Moment bounds for ions of spin 1/2 and 1 joined by two ligands at 100°

The cluster has seven orbitals and 11 electrons, with model parameters in eV:
- ion A: orbital d₁ at ε = −2; U = 4
- ligands L and M: orbitals x and y at ε = −8; U = 4, J = 0.8
- ion B: orbitals d₁ and d₂ at ε = −4.4; U = 4, J = 0.8
Each atom has Σ εᵢnᵢ + U Σ nᵢ↑nᵢ↓, plus Kanamori's (U − 5J/2)nᵢnⱼ − 2J Sᵢ·Sⱼ + J(c†ᵢ↑c†ᵢ↓cⱼ↓cⱼ↑ + h.c.) for each pair of its orbitals. The hopping −t Σσ (c†ᵢσ cⱼσ + h.c.) has t = 0.92 for A(d₁)–L(x) and A(d₁)–M(x); t = −0.92 for B(d₁)–L(x) and B(d₁)–M(x); t = 0.77 for A(d₁)–L(y), B(d₁)–L(y), A(d₁)–M(y) and B(d₁)–M(y).

E(S) is this finite model's lowest energy with total spin S, measured from −41.2 eV, the rounded minimum without hopping. Do high-degree operators on single atoms or bilinears between atoms give the better lower bound?

Bounds are rounded outwards (lower ones down, upper ones up). Gaps and percentages come from the printed numbers, and those marked ≤ are rounded up.

Writing n(s) for n electrons with spin s, the interacting atoms have these lowest energies at and near their fillings:
- A: 0(0) at 0; 1(1/2) at −2; 2(0) at 0
- L and M: 2(0) at −12.8; 2(1) at −14.4; 3(1/2) at −16; 4(0) at −16
- B: 1(1/2) at −4.4; 2(0) at −5.6; 2(1) at −7.2; 3(1/2) at −5.2

Without hopping, a lowest state has 1(1/2) on A, 4(0) on L, 4(0) on M and 2(1) on B, at −2 − 16 − 16 − 7.2. With it, numerical eigenvectors give E(1/2) ≤ −1.90378 and E(3/2) ≤ −1.89293. For certified lower bounds we minimize ⟨H⟩ over symmetric moments that make ⟨X†Y⟩ positive semidefinite for X and Y in one list for the whole cluster, in a state annihilated by Σnᵢ − 11, by the total Sᶻ − S and S⁺, and by operators that lead to an impossible sector. The list always has 1, c, c† and the bilinears within each atom.

One route adds the bilinears between atoms, which gives the D, Q and G conditions. The other makes each interacting atom's density matrix positive, and adds the spin-½ parts of its cubic operators c†cc and quintic ones c†c†ccc, with adjoints, in which just one orbital, a hopping one, appears an odd number of times. For example, with L's orbitals numbered in order, the commutator of c₁↑ with that atom's energy is −8c₁↑ + 4n₁↓c₁↑ + 1.6n₂↑c₁↑ + 2.4n₂↓c₁↑ − 0.8S⁻₂c₁↓ + 0.8c†₁↓c₂↓c₂↑. Spin dressing adds Sᶻc↑ + S⁻c↓, with an ion's spin and another atom's hopping electron.

constraints | moments for each S | seconds | E(1/2) ≥ | E(3/2) ≥ | gap/|E(1/2)|
atomic density matrices | 179, 179 | 0.3 | −2.924 | −1.9304 | 54%
those + cubic | 433, 433 | 1.2 | −2.275 | −1.8941 | 19%
those + cubic + quintic | 937, 937 | 4.4 | −2.231 | −1.8941 | 17%
DQG | 595, 595 | 2.3 | −1.90402 | −1.89294 | 0.013%
DQG + atomic density matrices | 607, 607 | 5.2 | −1.90402 | −1.89294 | 0.013%
both routes | 1271, 1271 | 23 | −1.90396 | −1.89294 | ≤0.01%
both + spin dressing | 1621, 1621 | 40 | −1.90396 | −1.89294 | ≤0.01%

For the doublet, which hopping takes down to −1.90 eV, DQG ends within 0.24 meV, while the atomic route leaves 327.22 meV. The trial states put the quartet 10.85 meV above the doublet, and the table proves at least 10.84 meV. These are some uncertified optimal moments for S = 1/2, each rounded on its own, where a hop is Σσ (c†c + h.c.).

mean of | first row | with cubic | DQG | last row | trial state, symmetrized
electrons in A(d₁) | 1.000 | 1.133 | 1.229 | 1.229 | 1.230
electrons in L(x) | 1.658 | 1.801 | 1.844 | 1.844 | 1.844
electrons in L(y) | 1.842 | 1.874 | 1.924 | 1.924 | 1.925
electrons in B(d₁) | 1.000 | 1.148 | 1.233 | 1.233 | 1.233
electrons in B(d₂) | 2.000 | 1.369 | 1.000 | 1.001 | 1.000
spin squared on A | 0.750 | 0.648 | 0.575 | 0.575 | 0.575
spin squared on B | 0.750 | 1.344 | 1.704 | 1.704 | 1.704
hop A(d₁)–L(x) | 0.949 | 0.633 | 0.527 | 0.527 | 0.526
hop A(d₁)–L(y) | 0.465 | 0.457 | 0.311 | 0.311 | 0.311
hop L(x)–B(d₁) | −0.949 | −0.592 | −0.524 | −0.524 | −0.523
hop L(y)–B(d₁) | 0.465 | 0.423 | 0.308 | 0.309 | 0.309
spin product of A and B | −0.294 | −0.441 | −0.670 | −0.670 | −0.670

Scaling every hopping changes the comparison as follows.

S | factor | E(S) ≤ | with cubic | gap | DQG | gap
1/2 | 0.25 | −0.17140 | −0.1770 | 3.3% | −0.17141 | ≤0.01%
1/2 | 0.5 | −0.61337 | −0.6755 | 10% | −0.61339 | ≤0.01%
1/2 | 2 | −6.21104 | −6.450 | 3.8% | −6.21172 | 0.011%
1/2 | 4 | −16.17598 | −16.308 | 0.82% | −16.17621 | ≤0.01%
3/2 | 0.25 | −0.17140 | −0.17141 | ≤0.01% | −0.17141 | ≤0.01%
3/2 | 0.5 | −0.61283 | −0.61305 | ≤0.04% | −0.61284 | ≤0.01%
3/2 | 2 | −4.96426 | −4.9667 | 0.049% | −4.96427 | ≤0.01%
3/2 | 4 | −11.53497 | −11.5380 | 0.026% | −11.53498 | ≤0.01%